Young-diagram inequalities for an SU(3) strip with four sites, one triangle and one pendant site per cell

For each n ∈ ℤ, the sites aₙ, bₙ, cₙ and dₙ have three states (colours), P swaps two sites, and

H = Σₙ [P(aₙ, bₙ) + P(aₙ, cₙ) + P(bₙ, cₙ) + P(cₙ, dₙ) + P(cₙ, cₙ₊₁)].

Bound the ground-state energy per cell, e, in exact rationals.

Bounds and percentage ranges are rounded outwards (lower ends down, upper ends up), but values after ≈ are rounded to the nearest. The gap and percentages come from the printed bounds.

Averaged over n, let x = ⟨P(aₙ, bₙ)⟩, y = ⟨P(aₙ, cₙ) + P(bₙ, cₙ)⟩/2, z = ⟨P(cₙ, dₙ)⟩ and u = ⟨P(cₙ, cₙ₊₁)⟩, so that e = x + 2y + z + u. A block here is two groups of sites, with one coupling inside each and one between them. The sum P(A) of all swaps in a group equals Σ(column − row) over the boxes of its Young diagram, which has at most three rows and is written by row lengths. The swaps across are P(A; B) = P(A ∪ B) − P(A) − P(B), and α⊗β → γ gives the diagrams of A, B and A ∪ B. A block's lowest level, averaged over its images under the lattice's symmetries, is a linear inequality on the means, and a linear program combines these.

Single bonds give x ≥ −1, y ≥ −1, z ≥ −1 and u ≥ −1, so e ≥ −1 − 2 − 1 − 1 = −5. Such blocks of three gain nothing in x, y, z and u alone.

Blocks of four sites:
- P(a₁, b₁, d₁; c₁) is least for [21]⊗[1] → [211], at −2 − 0 = −2, so 2y + z ≥ −2 (the last optimum had −3).
- P(b₁, d₁, c₂; c₁) is least for [21]⊗[1] → [211], at −2 − 0 = −2, so y + z + u ≥ −2 (was −3).
- P(c₁, a₂, b₂; c₂) is least for [21]⊗[1] → [211], at −2 − 0 = −2, so 2y + u ≥ −2 (was −3).
Then e = x + (1/3)(2y + z) + (2/3)(y + z + u) + (1/3)(2y + u) ≥ −1 − 2/3 − 4/3 − 2/3 = −11/3 ≈ −3.6667. An optimal point is x = −1, y = −2/3, z = −2/3, u = −2/3.

Blocks of five sites:
- P(c₁, a₂, b₂, d₂; c₂) is least for [22]⊗[1] → [221], at −2 − 0 = −2, tied with [31]⊗[1] → [311], so 2y + z + u ≥ −2 (was −8/3).
Then e = x + (2y + z + u) ≥ −1 − 2 = −3. An optimal point is x = −1, y = −1/3, z = −1, u = −1/3. Such blocks of six gain nothing in x, y, z and u alone.

All two-group blocks of up to six among nine consecutive sites (ordered a₁, b₁, c₁, d₁, a₂, …), with 18 unknowns, stay at −3.

From above, take products of antisymmetrized blocks. A swap is −1 inside one, and between blocks its mean is the chance of equal colours. Periods of 1, 2 and 3 cells were searched.
- Single sites, repeated every two cells: give colour 1 to a₁, d₁, a₂, d₂, colour 2 to b₁, c₂ and colour 3 to c₁, b₂. Then x = 0, y = 0, z = 0 and u = 0, so e ≤ 0.
- Pairs, repeated every two cells: antisymmetrize a₁b₁ in colours {1, 2}, a₂b₂ in colours {1, 3} and c₂d₂ in colours {1, 2}; give colour 1 to d₁ and colour 3 to c₁. Then x = −1, y = (2×0 + 2×1/4)/4 = 1/8, z = (0 − 1)/2 = −1/2 and u = 0, so e ≤ −5/4 = −1.25.
- Up to three sites, repeated every cell: antisymmetrize a₁b₁c₁ in a singlet; give colour 1 to d₁. Then x = −1, y = −1, z = 1/3 and u = 1/3, so e ≤ −7/3 ≈ −2.3333.

Numerically, weighted clusters of 9 sites certify e ≥ −2.876 (0.9 s for the best cluster tried), and a matrix-product state of bond dimension 32 certifies e ≤ −2.823 (6 s). The gap between the rational bounds −3 and −7/3 is 0.667, about 15% of the best upper bound's depth below the infinite-temperature energy of 5/3. By the numerical bounds, the rational lower bound's own error is 18 to 27% of that gap.

The matrix-product state has x = −1.000, y = −0.773, z = −0.309 and u = 0.032 (uncertified). Its excess over −3, which includes its own error, is the sum of each inequality's slack times its multiplier:

inequality | slack | multiplier | product
x ≥ −1 | 0.000 | 1 | 0.000
2y + z + u ≥ −2 | 0.177 | 1 | 0.177

These products, from the rounded means, add up to 0.177.

With coupling J on the u bonds, e = x + 2y + z + Ju. Other blocks then matter too:
- P(c₁, a₂, b₂, d₂, c₃; c₂) is least for [32]⊗[1] → [321], at 0 − 2 = −2, tied with [41]⊗[1] → [411], so 2y + z + 2u ≥ −2.

J | optimal x, y, z, u | e ≥
0 to 2 | −1, −1/2, −1, 0 | −3
2 to 4 | −1, 0, 0, −1 | −1 − J